Ground-state bootstrap of three coupled Kerr oscillators with one-photon driving

Bosonic modes a, b and c have, with no cut-off on the number of quanta,
  H = a†²a² − 0.5(a† + a) + b†²b² − 0.5(b† + b) + c†²c² − 0.5(c† + c) − 0.25(a†b + b†a) − 0.25(b†c + c†b).
Bound its lowest eigenvalue E₀ on both sides.

Bounds, including derived ones, are rounded outwards (lower ones down, upper ones up). Widths and growth factors come from the printed numbers, and keep two significant digits.

Means are taken in a ground state, averaged over (a, c) → (c, a) and complex conjugation, so they are real. The equations of motion are
  [a, H] = 2a†a² − 0.25b − 0.5
  [b, H] = 2b†b² − 0.25a − 0.25c − 0.5
  [c, H] = 2c†c² − 0.25b − 0.5
Stationarity, ⟨[O, H]⟩ = 0, gives
  O = a: 2⟨a†a²⟩ − 0.25⟨b⟩ − 0.5 = 0
  O = b: 2⟨b†b²⟩ − 0.25⟨a⟩ − 0.25⟨c⟩ − 0.5 = 0
  O = a²: 4⟨a†a³⟩ + 2⟨a²⟩ − 0.5⟨ab⟩ − ⟨a⟩ = 0
  O = a†b: −2⟨a†b†a²⟩ + 2⟨b†²ab⟩ − 0.25⟨a†a⟩ − 0.25⟨c†a⟩ + 0.25⟨b†b⟩ − 0.5⟨a⟩ + 0.5⟨b⟩ = 0
  O = ab: 2⟨a†a²b⟩ + 2⟨b†ab²⟩ − 0.25⟨a²⟩ − 0.25⟨ac⟩ − 0.25⟨b²⟩ − 0.5⟨a⟩ − 0.5⟨b⟩ = 0
No operator lowers the ground energy, so ⟨O†[H, O]⟩ ≥ 0:
  O = a: −2⟨a†²a²⟩ + 0.25⟨b†a⟩ + 0.5⟨a⟩ ≥ 0
  O = a†: 2⟨a†²a²⟩ + 4⟨a†a⟩ − 0.25⟨b†a⟩ − 0.5⟨a⟩ ≥ 0
  O = b: −2⟨b†²b²⟩ + 0.25⟨b†a⟩ + 0.25⟨c†b⟩ + 0.5⟨b⟩ ≥ 0
  O = b†: 2⟨b†²b²⟩ − 0.25⟨b†a⟩ + 4⟨b†b⟩ − 0.25⟨c†b⟩ − 0.5⟨b⟩ ≥ 0
  O = a†a: 0.25⟨b†a⟩ + 0.5⟨a⟩ ≥ 0
  O = a†b: 2⟨a†²b†a²b⟩ − 2⟨a†b†²ab²⟩ + 0.25⟨a†b†a²⟩ + 4⟨a†b†ab⟩ + 0.25⟨a†c†ab⟩ − 0.25⟨b†²ab⟩ − 2⟨b†²b²⟩ + 0.5⟨a†ab⟩ − 0.5⟨b†ab⟩ + 0.25⟨b†a⟩ + 0.25⟨c†b⟩ + 0.5⟨b⟩ ≥ 0

By themselves, squares O†O with O above degree 2 add nothing, since their leading terms can't cancel. They count in the rows that impose both ⟨O†O⟩ ≥ 0 and ⟨O†[H, O]⟩ ≥ 0. The table has the least and greatest ⟨H⟩ that the constraints allow, for all O up to a degree, from exactly checked semidefinite duals. The width between them is relative to 0.536, the best upper bound's gain over the best coherent state, whose energy is about −1.878.

constraints | free moments | lower | upper | width | seconds
squares only | 64 | −2.4151 | none | — | 0.1
both, degree 2 | 110 | −2.4151 | −1.972 | 0.83 | 0.6
both, degree 3 | 410 | −2.41381018 | −2.4138048 | 1.0×10⁻⁵ | 44

A trial state with 18 oscillator states a mode gives E₀ ≤ −2.41380973. With constraints left out at degree 3, each bound's distance from the opposite end of the best interval, [−2.41381018, −2.41380973], grows by the factor in brackets:

restriction | lower | upper
O above degree 2 only annihilates | −2.41453 (×1600) | −2.401 (×2400)
O above degree 2 has at most one creation operator | −2.413836 (×58) | −2.4113 (×470)
no O above degree 2 mixes modes | −2.41414 (×730) | −2.4101 (×690)
⟨O†[H, O]⟩ ≥ 0 only to degree 2, stationarity kept | −2.41381040 (×1.5) | −2.4119 (×360)
⟨O†O⟩ only to degree 2 | −2.41446 (×1400) | −2.4067 (×1300)

With ⟨H⟩ at most the trial state's energy, the constraints bound other means, beside uncertified values.

mean of | certified at degree 3 | an optimum with squares only
a†a | [0.74701, 0.74702] | 0.75
b†b | [0.81804, 0.81805] | 0.82
a†²a² | [0.17330, 0.17331] | 0.17
a† + a | [1.53436, 1.53437] | 1.53
a†² + a² | [0.64697, 0.64698] | 0.65
a†b + b†a | [1.32927, 1.32928] | 1.33
a†b† + ab | [1.14850, 1.14851] | 1.14
a†b†ab | [0.56888, 0.56890] | 0.57

The best coherent state, rounded to a = 0.7, b = 0.8 and c = 0.7, gives E₀ ≤ −1.870. The ratio ⟨a†²a²⟩/⟨a†a⟩² is in [0.3105, 0.3106], so the number distribution is narrower than Poisson's. The variance of a + a† is in [0.7866, 0.7868], below the vacuum's 1. The covariance of a†a and b†b is negative, in [−0.04222, −0.04218].